The anatomy of a DQG certificate for H₃SiF, (10e, 9o)

The model geometry is C3v, with these bond lengths in Å: Si–F 1.62; each Si–H 1.49. Angle: H1–Si–H2 110°. H is the Coulomb Hamiltonian of 10 electrons in the 9 natural orbitals of a ¹A′ CASSCF/cc-pVDZ solution, with 8 inner orbitals (6 a′, 2 a″) kept full. This finite model is defined by its integrals in double precision, and its lower bounds say nothing about the continuum.

Orbitals (Cs labels; main atomic weights; outer means beyond the valence shells):
1 (a′): on F; F 2s 87%, F 2p 9%
2 (a′): σ(Si–H1); F 2p 54%, Si 3p 20%
3 (a″): F 2p
4 (a′): mixed; F 2p 68%, H1 1s 15%
5 (a′): σ(Si–F, Si–H1); F 2p 55%, H1 1s 23%
6 (a′): σ*(Si–F, Si–H1); Si 3s 24%, Si 3p 24%, H1 1s 23%, non-valence 20%
7 (a′): partly outer F p
8 (a″): outer F p
9 (a′): outer

The determinant Φ with occupations |222220000⟩ lies at −390.1609 hartree. E is H's lowest singlet eigenvalue, in millihartree (mEh) from there, and −E will be called the correlation energy. Which spin and symmetry blocks of the D, Q and G conditions carry the lower bound, and which squares hold its slack?

Energy bounds are rounded outwards (lower ones down, upper ones up). The gaps and percentages that follow come from the printed numbers, except the channels' shares in Φ and Ψ, which are rounded to add up to 100%.

⟨H⟩ is linear in the one- and two-electron density matrices (the moments), so its minimum under conditions that every state obeys is a lower bound, here certified in interval arithmetic. The minimizing moments are called the optimum. With annihilators a, occupations n = a†a and their total N, ⟨B†B⟩ ≥ 0 for any linear combination B of monomials aa (D), a†a† (Q) or a†a (G). The moments are spin-invariant, and obey the sum rules ⟨X(N − 10)⟩ = ⟨XS_z⟩ = 0 for X = 1 or a†a. So the 10 electrons form 15 singlet and 30 triplet pairs, and the 8 holes 10 and 18. The singlet operators are P(p,q) = (a_p↑a_q↓ + a_q↑a_p↓)/√2, P(p,p) = a_p↑a_p↓ and C(p,q) = (a†_p↑a_q↑ + a†_p↓a_q↓)/√2, and the triplets are represented by R(p,q) = a_p↑a_q↑ and M(p,q) = a†_p↑a_q↓. Each condition thus splits into a singlet and a triplet channel, which are matrices with a row for each operator.

Full CI (2,744 ¹A′ functions) gives a state Ψ with the leading weights |222220000⟩ 0.963, |221120110⟩ 0.0036, |212211001⟩ 0.0032, |222111100⟩ 0.0031, |220220020⟩ 0.0029, |221211010⟩ 0.0026 and occupations 1.999, 1.984, 1.983, 1.981, 1.978, 0.025, 0.019, 0.018, 0.013. Ψ proves E ≤ −111.21 and is numerically exact, so a lower bound's gap to that is its own slack. DQG gives E ≥ −114.31 in 1.7 s, a gap of 3.10 mEh, or 2.8% of the correlation energy.

The multipliers found write H − L = Σ w B†B, with L the bound and w ≥ 0 in mEh, up to the sum rules and the spin average. So in Φ the squares add up to −L = 114.31 mEh. These are the largest, with the leading terms of each normalized B (all such details are uncertified).
block | terms of B that annihilate Φ | its other terms | w | ⟨B†B⟩ in Φ | product
G singlet A′ | 0.46 C(3,8) + 0.39 C(4,7) + 0.33 C(5,6) + … | −0.11 C(3,3) + 0.10 C(8,3) + 0.08 C(2,2) + 0.08 C(7,4) + 0.07 C(6,5) + … | 2523 | 0.029 | 73.2
G triplet A′ | 0.55 M(3,8) + 0.43 M(4,7) + 0.29 M(2,9) + … | −0.05 M(8,3) − 0.04 M(7,4) − 0.03 M(6,5) + 0.02 M(6,2) − 0.02 M(9,2) + … | 1385 | 0.0065 | 9.00
G singlet A′ | 0.36 C(7,9) + 0.33 C(6,7) + 0.32 C(2,5) + … | −0.13 C(3,3) + 0.13 C(5,5) + 0.11 C(2,2) − 0.06 C(1,1) − 0.05 C(4,4) + … | 898 | 0.0075 | 6.74
Q singlet A′ | 0.49 P†(2,5) + 0.43 P†(2,4) + 0.40 P†(4,5) + … | 0.06 P†(6,6) + 0.05 P†(6,9) + 0.04 P†(9,9) + 0.03 P†(6,7) + 0.02 P†(7,9) + … | 569 | 0.0086 | 4.89
That is 82% of the sum.

In Ψ they add up to the gap, and the bound would be exact if every B annihilated Ψ. These are the largest there.
block | terms of B that annihilate Φ | its other terms | w | ⟨B†B⟩ in Ψ | product
G singlet A′ | 0.46 C(3,8) + 0.39 C(4,7) + 0.33 C(5,6) + … | −0.11 C(3,3) + 0.10 C(8,3) + 0.08 C(2,2) + 0.08 C(7,4) + 0.07 C(6,5) + … | 2523 | 0.00018 | 0.454
G singlet A′ | 0.43 C(5,6) + 0.38 C(2,7) − 0.36 C(3,8) + … | −0.05 C(5,5) + 0.03 C(3,3) + 0.03 C(4,4) − 0.02 C(1,1) + 0.02 C(2,2) + … | 732 | 0.00024 | 0.176
G singlet A′ | 0.36 C(7,9) + 0.33 C(6,7) + 0.32 C(2,5) + … | −0.13 C(3,3) + 0.13 C(5,5) + 0.11 C(2,2) − 0.06 C(1,1) − 0.05 C(4,4) + … | 898 | 0.00020 | 0.180
G singlet A′ | 0.50 C(4,7) − 0.45 C(5,7) + 0.33 C(2,6) + … | −0.04 C(4,4) + 0.03 C(2,2) + 0.01 C(7,1) + … | 706 | 0.00023 | 0.162
That is 31% of the sum.

Each channel's share of those two sums, over all its squares before rounding, and the bound without it:
channel | rows | in Φ | in Ψ | E ≥ without it | factor on the gap
D singlet | 45 | 4% | 3% | −116.77 | ×1.79
D triplet | 36 | < 1% | 5% | −114.70 | ×1.13
Q singlet | 45 | 10% | 13% | −122.39 | ×3.61
Q triplet | 36 | < 1% | 3% | −114.92 | ×1.20
G singlet | 81 | 75% | 64% | −602 | ×158
G triplet | 81 | 11% | 12% | −121.97 | ×3.47

Without the G singlet, the optimum violates G, for example on orbitals 3 [F 2p], 4 [mixed], 7 [partly outer F p] and 8 [outer F p]. Take B₁ = a†₈↓a₃↓, B₂ = a†₃↑a₈↑ and B₃ = a†₄↓a₇↓.
rounded mean of | Ψ | optimum
B₁†B₁ = n₃↓(1−n₈↓) = n₃↓ − n₃↓n₈↓ | 0.991 | 0.934
B₂†B₂ = (1−n₃↑)n₈↑ = n₈↑ − n₃↑n₈↑ | 0.008 | 0.066
B₃†B₃ = (1−n₄↓)n₇↓ = n₇↓ − n₄↓n₇↓ | 0.007 | 0.052
B₁†B₂ = a†₃↓a₈↓a†₃↑a₈↑ = a†₃↑a†₃↓a₈↓a₈↑ | −0.055 | −0.246
B₁†B₃ = a†₃↓a₈↓a†₄↓a₇↓ = −a†₃↓a†₄↓a₈↓a₇↓ | −0.026 | −0.199
B₂†B₃ = a†₈↑a₃↑a†₄↓a₇↓ = −a†₄↓a†₈↑a₇↓a₃↑ | 0.005 | 0.001
For B = B₁ + 2B₂ + 2B₃, the last column gives ⟨B†B⟩ = 0.934 + 4×0.066 + 4×0.052 − 4×0.246 − 4×0.199 + 8×0.001 = −0.366, against 0.767 in Ψ.

Without the Q singlet, the optimum violates Q, for example on orbitals 3 [F 2p] and 8 [outer F p]. Take B₁ = a†₈↑a†₈↓ and B₂ = a†₃↑a†₃↓.
rounded mean of | Ψ | optimum
B₁†B₁ = (1−n₈↑)(1−n₈↓) = 1 − n₈↑ − n₈↓ + n₈↑n₈↓ | 0.9858 | 0.9859
B₂†B₂ = (1−n₃↑)(1−n₃↓) = 1 − n₃↑ − n₃↓ + n₃↑n₃↓ | 0.0033 | 0.0019
B₁†B₂ = a₈↓a₈↑a†₃↑a†₃↓ = a†₃↑a†₃↓a₈↓a₈↑ | −0.0552 | −0.0644
In the last column the cross term's size exceeds the Cauchy–Schwarz limit √(0.9859×0.0019) = 0.0433. For B = B₁ + 11B₂, ⟨B†B⟩ = 0.9859 + 121×0.0019 − 22×0.0644 = −0.2010, against 0.1707 in Ψ.

Without the G triplet, the optimum violates G, for example on orbital 1 [on F]. For B = a†₁↑a₁↓, B†B = (1−n₁↑)n₁↓ = n₁↓ − n₁↑n₁↓ has the mean 0.0001 in Ψ, but −0.0006 in that optimum.

Without the D singlet, the optimum violates D, for example on orbitals 3 [F 2p] and 8 [outer F p]. Take B₁ = a₃↓a₃↑ and B₂ = a₈↓a₈↑.
rounded mean of | Ψ | optimum
B₁†B₁ = n₃↑n₃↓ | 0.9858 | 0.9860
B₂†B₂ = n₈↑n₈↓ | 0.0033 | 0.0033
B₁†B₂ = a†₃↑a†₃↓a₈↓a₈↑ | −0.0552 | −0.0617
In the last column the cross term's size exceeds the Cauchy–Schwarz limit √(0.9860×0.0033) = 0.0570. For B = B₁ + 13B₂, ⟨B†B⟩ = 0.9860 + 169×0.0033 − 26×0.0617 = −0.0605, against 0.1083 in Ψ.

Without the Q triplet, the optimum violates Q, for example on orbitals 1 [on F], 2 [σ(Si–H1)], 3 [F 2p] and 8 [outer F p]. Take B₁ = a†₁↑a†₂↑ and B₂ = a†₃↑a†₈↑.
rounded mean of | Ψ | optimum
B₁†B₁ = (1−n₁↑)(1−n₂↑) = 1 − n₁↑ − n₂↑ + n₁↑n₂↑ | 0.00001 | 0.00028
B₂†B₂ = (1−n₃↑)(1−n₈↑) = 1 − n₃↑ − n₈↑ + n₃↑n₈↑ | 0.00036 | 0.00020
B₁†B₂ = a₂↑a₁↑a†₃↑a†₈↑ = a†₃↑a†₈↑a₂↑a₁↑ | 0.00000 | −0.00043
In the last column the cross term's size exceeds the Cauchy–Schwarz limit √(0.00028×0.00020) = 0.00024. For B = B₁ + B₂, ⟨B†B⟩ = 0.00028 + 0.00020 − 2×0.00043 = −0.00038, against 0.00037 in Ψ.

Dropping a single symmetry block of G gives these lower bounds, and factors on the gap.
symmetry | rows | singlet | triplet
A′ | 53 | −602 (×158) | −121.74 (×3.40)
A″ | 28 | −119.66 (×2.73) | −114.31 (×1.00)